Gap of a frustration-free condensate with 2 modes

N bosons with annihilators a, b have the Hamiltonian H/N, where H = 2B₁†B₁ + B₂†B₂ and
B₁ = a² − 2ab
B₂ = a² − 4b²
Bound the least nonzero level Δ as N → ∞.

All bounds are rounded outwards (lower ones down, upper ones up). The percentage width comes from the printed bounds.

H is a sum of positive terms hᵢⱼ, one for each pair of particles. On monomials in the creation operators it acts by differentiation, and is an integer matrix. Two particles: H = [[6,−4,−8], [−8,8,0], [−8,0,32]] on a²,ab,b². So a pair term has norm at most 34.358.

Upper bounds. A condensate φ on which every B vanishes has zero energy. Move one boson to an eigenvector of the weighted sum of ∇B∇Bᵀ/|φ|². That state is an eigenstate of H/N up to an error of order 1/√N, so each nonzero eigenvalue x is at least Δ. For example, by amplitudes a:b,
2:1 has [[24,−48], [−48,96]]/5, x(x − 24) = 0, so Δ ≤ 24.

Lower bounds. H² sums products of pair terms that coincide (≥ 0), share one particle (T) or are disjoint (R ≥ 0). If T + tR ≥ κH for n particles and some fixed t, averaging over the n-subsets of N particles gives T + tR(n − 3)/(N − 3) ≥ κH(N − 2)/(n − 2). For large N the left side is at most H², so Δ ≥ κ/(n − 2). For n = 3, κ is the least generalized eigenvalue away from the zero mode. On the class of connected states on which H acts:
a³,a²b,ab²,b³: H = [[18,−8,−8,0], [−24,22,−8,−24], [−24,−8,48,0], [0,−8,0,96]], T = [[312,−144,−160,192], [−432,608,−320,−1920], [−480,−320,1280,0], [192,−640,0,6144]], 7κ³ − 764κ² + 23392κ − 209920 = 0, κ = 16.63
So Δ ≥ 16.6.
For n = 4, t = 1, κ is the least generalized eigenvalue away from the zero mode. On the class of connected states on which H acts:
a⁴,a³b,a²b²,ab³,b⁴: H = [[36,−12,−8,0,0], [−48,42,−16,−24,0], [−48,−24,70,−12,−48], [0,−24,−8,120,0], [0,0,−8,0,192]], T + R = [[1464,−576,−352,384,384], [−2304,2616,−1056,−2784,768], [−2112,−1584,4544,−1728,−10752], [1536,−2784,−1152,11520,0], [384,192,−1792,0,30720]], κ = 38.06
So Δ ≥ 19.0.

Lower bounds on Δ as n grows. Knabe's version uses only the n-particle gap ε and the pair term's norm, and the other columns are κ/(n − 2):
n | largest matrix | gap ε of H ≥ | Knabe (ε − 34.358)/(n − 2) | t = 0 | t = 1 | t = 100 | seconds
3 | 4 | 31.77 | none | 16.6 | 16.6 | 16.6 | 0.01
4 | 5 | 58.29 | 11.966 | 16.8 | 19.0 | 23.87 | 0.01
5 | 6 | 85.97 | 17.204 | 17.0 | 20.47 | 23.943 | 0.01
7 | 8 | 136.5 | 20.4284 | 17.1 | 21.8 | 23.972 | 0.01
10 | 11 | 209.5 | 21.8 | 17.21 | 22.6 | 23.984 | 0.01
15 | 16 | 329.9 | 22.734 | 17.25 | 23.17 | 23.9910 | 0.02
25 | 26 | 570.2 | 23.2 | 17.28 | 23.53 | 23.9951 | 0.02

So 23.9951 ≤ Δ ≤ 24, a width of 0.020% of the upper bound. A worst state (uncertified) at n = 25, t = 100 has mean composition 78:22%, against 80:20% for the best condensate above.